Order of two Bloch levels at X in a rectangular lattice with plane group pg

A particle in the infinite continuum has H = −∇² + V, with

V = 1.5 C₁ − 1.5 C₂ + C₃
C₁ = sin x sin y
C₂ = sin x cos y
C₃ = sin 2x cos y

The coordinates are the phases bᵢ·r of the cell's reciprocal basis, so ∇² = ∂x² + 1.5∂y², with energies in units of ħ²b₁²/2m. Reciprocal vectors G = (h, j) have integer entries, and |G|² = h² + 1.5j².

At Bloch vector k = (1/2, 0), sector A is odd under (x, y) → (−x, y + π). Sector B is even under (−x, y + π). Bound their lowest levels, E_A and E_B, and Δ = E_B − E_A.

Bounds are rounded outwards (lower ones down, upper ones up). Percentages and bounds on Δ come from the printed numbers.

Term by term V ≥ −(1.5×1 + 1.5×1 + 1×1) = −4, and subdividing the cell proves V ≥ v = −2.53.

Sector A has symmetrized waves of kinetic energy 0.25, 1.75, 1.75, …, of which 13 are needed.

function | kinetic energy t | mean square
f₁ = sin(x/2) | 0.25 | 1/2
f₂ = cos(x/2) cos y | 1.75 | 1/4
f₃ = cos(x/2) sin y | 1.75 | 1/4
f₄ = cos(3x/2) cos y | 3.75 | 1/4
f₅ = cos(3x/2) sin y | 3.75 | 1/4
f₆ = sin(5x/2) | 6.25 | 1/2
f₇ = sin(x/2) sin 2y | 6.25 | 1/4
f₈ = sin(x/2) cos 2y | 6.25 | 1/4
f₉ = cos(5x/2) cos y | 7.75 | 1/4
f₁₀ = sin(7x/2) | 12.25 | 1/2
f₁₁ = sin(5x/2) sin 2y | 12.25 | 1/4
f₁₂ = sin(5x/2) cos 2y | 12.25 | 1/4
f₁₃ = sin(7x/2) cos 2y | 18.25 | 1/4

C₁f₁ = (1/2) f₃ − (1/2) f₅
C₂f₁ = (1/2) f₂ − (1/2) f₄
C₃f₁ = (1/2) f₄ − (1/2) f₉
Vf₁ = −0.75 f₂ + 0.75 f₃ + 1.25 f₄ − 0.75 f₅ − 0.5 f₉
C₁f₄ = −(1/4) f₇ + (1/4) f₁₁
C₂f₄ = −(1/4) f₁ + (1/4) f₆ − (1/4) f₈ + (1/4) f₁₂
C₃f₄ = (1/4) f₁ + (1/4) f₈ + (1/4) f₁₀ + (1/4) f₁₃
Vf₄ = 0.625 f₁ − 0.375 f₆ − 0.375 f₇ + 0.625 f₈ + 0.25 f₁₀ + 0.375 f₁₁ − 0.375 f₁₂ + 0.25 f₁₃

So f₁ has energy θ = 0.25, and squared couplings (after normalization) w₂ = 0.75²/2 = 0.28125, w₃ = 0.75²/2 = 0.28125, w₄ = 1.25²/2 = 0.78125, w₅ = 0.75²/2 = 0.28125 and w₉ = 0.5²/2 = 0.125. Orthogonal to f₁ and f₄, H ≥ t + v ≥ 1.75 − 2.53 = −0.78. So E = −1.25 is a lower bound if the Schur complement of H − E on f₁ and f₄ is nonnegative. Each other function lowers that by at most the product of its couplings over t + v − E, which leaves 1/2 × [[a, b], [b, c]], with
a = 1.5 − 0.5625/0.47 − 0.28125/2.47 − 0.125/6.47 ≥ 0.17
c = 2.5 − 0.40625/4.97 − 0.203125/10.97 − 0.03125/16.97 ≥ 2.397
b = 0.625
As a > 0 and ac ≥ b², E_A ≥ −1.25. From above, f₁ + u f₄ has energy (0.25 + 1.25 u + 1.875 u²)/(1 + 0.5 u²), and u = −0.34 gives E_A ≤ 0.04.

Sector B starts at t = 0.25, 1.75, 1.75, …, of which twelve are needed.

function | t | mean square
g₁ = cos(x/2) | 0.25 | 1/2
g₂ = sin(x/2) sin y | 1.75 | 1/4
g₃ = sin(x/2) cos y | 1.75 | 1/4
g₄ = cos(3x/2) | 2.25 | 1/2
g₅ = sin(3x/2) sin y | 3.75 | 1/4
g₆ = sin(3x/2) cos y | 3.75 | 1/4
g₇ = cos(x/2) cos 2y | 6.25 | 1/4
g₈ = cos(x/2) sin 2y | 6.25 | 1/4
g₉ = sin(5x/2) cos y | 7.75 | 1/4
g₁₀ = cos(3x/2) cos 2y | 8.25 | 1/4
g₁₁ = cos(3x/2) sin 2y | 8.25 | 1/4
g₁₂ = cos(5x/2) sin 2y | 12.25 | 1/4

C₁g₁ = (1/2) g₂ + (1/2) g₅
C₂g₁ = (1/2) g₃ + (1/2) g₆
C₃g₁ = (1/2) g₆ + (1/2) g₉
Vg₁ = 0.75 g₂ − 0.75 g₃ + 0.75 g₅ − 0.25 g₆ + 0.5 g₉
C₁g₂ = (1/4) g₁ − (1/4) g₄ − (1/4) g₇ + (1/4) g₁₀
C₂g₂ = (1/4) g₈ − (1/4) g₁₁
C₃g₂ = (1/4) g₁₁ − (1/4) g₁₂
Vg₂ = 0.375 g₁ − 0.375 g₄ − 0.375 g₇ − 0.375 g₈ + 0.375 g₁₀ + 0.625 g₁₁ − 0.25 g₁₂

Here θ = 0.25, and w₂ = 0.75²/2 = 0.28125, w₃ = 0.75²/2 = 0.28125, w₅ = 0.75²/2 = 0.28125, w₆ = 0.25²/2 = 0.03125 and w₉ = 0.5²/2 = 0.125. Keeping g₁ and g₂, with E = −1.06 below 1.75 − 2.53:
a = 1.31 − 0.28125/0.28 − 0.3125/2.28 − 0.125/6.28 ≥ 0.148
c = 1.405 − 0.140625/0.78 − 0.140625/4.78 − 0.265625/6.78 − 0.03125/10.78 ≥ 1.153
b = 0.375
As a > 0 and ac ≥ b², E_B ≥ −1.06. From above, g₁ + u g₂ has energy (0.25 + 0.75 u + 0.875 u²)/(1 + 0.5 u²), and u = −0.45 gives E_B ≤ 0.09.

So far −1.1 ≤ Δ ≤ 1.34, which leaves the order open. Now let P project on a sector's n functions of least kinetic energy, listed above or not. Ritz's upper bound ignores the rest. Schur's lower bound keeps the couplings to them, but lowers V to −2.53 among them. Aronszajn's lowers W = V + 2.53 ≥ 0 to WP(PWP)⁻¹PW, and also bounds the second level, which Temple's inequality needs.

sector | n | Ritz (upper) | Schur | Aronszajn | Temple | (upper − best lower)/splitting | time
A | 1 | 0.25 | −1.30 | −1.05 | no bound | 1289% | 3 ms
A | 3 | −0.06 | −0.68 | −0.56 | no bound | 496% | 3 ms
A | 9 | −0.329 | −0.354 | −0.353 | −0.422 | 24% | 4 ms
A | 20 | −0.34623 | −0.34687 | −0.34685 | −0.35183 | 0.61% | 5 ms
A | 44 | −0.34678601 | −0.34678620 | −0.34678620 | −0.34678989 | 0.00019% | 7 ms
B | 1 | 0.25 | −1.21 | −1.02 | no bound | 1260% | 4 ms
B | 3 | −0.06 | −0.86 | −0.55 | −8.94 | 486% | 4 ms
B | 9 | −0.207 | −0.260 | −0.255 | −0.436 | 48% | 4 ms
B | 20 | −0.24563 | −0.24600 | −0.24599 | −0.25016 | 0.36% | 5 ms
B | 44 | −0.24595479 | −0.24595498 | −0.24595498 | −0.24595965 | 0.00019% | 7 ms

Hence 0.10083103 ≤ Δ ≤ 0.10083141, and A is lower. Among all the levels at this k (uncertified), E_A is band 1 and E_B is band 2.

First-order perturbation theory gives Δ = 0, missing the splitting. Second order gives 0.25 − 0.5625/1.5 − 1.0625/3.5 − 0.125/7.5 ≈ −0.4452 for A, which is provably too low, by about 98% of |Δ|. For B it gives 0.25 − 0.5625/1.5 − 0.3125/3.5 − 0.125/7.5 ≈ −0.2310, which is provably too high, by about 15% of |Δ|.

Against E_A ≈ −0.34679, at n = 9 the Ritz value, −0.32941, is 0.01738 too high and the Schur bound, −0.35308, is 0.00629 too low. The omitted part of the state has mean kinetic energy 8.8 and mean potential −0.3 (uncertified), where the bound assumes −2.53. Giving every omitted function the least of their kinetic energies, 7.75, makes the Schur bound −0.35840, which multiplies its error by 1.8. Using the floor −4 instead makes the Schur bound −0.36045, which multiplies its error by 2.2.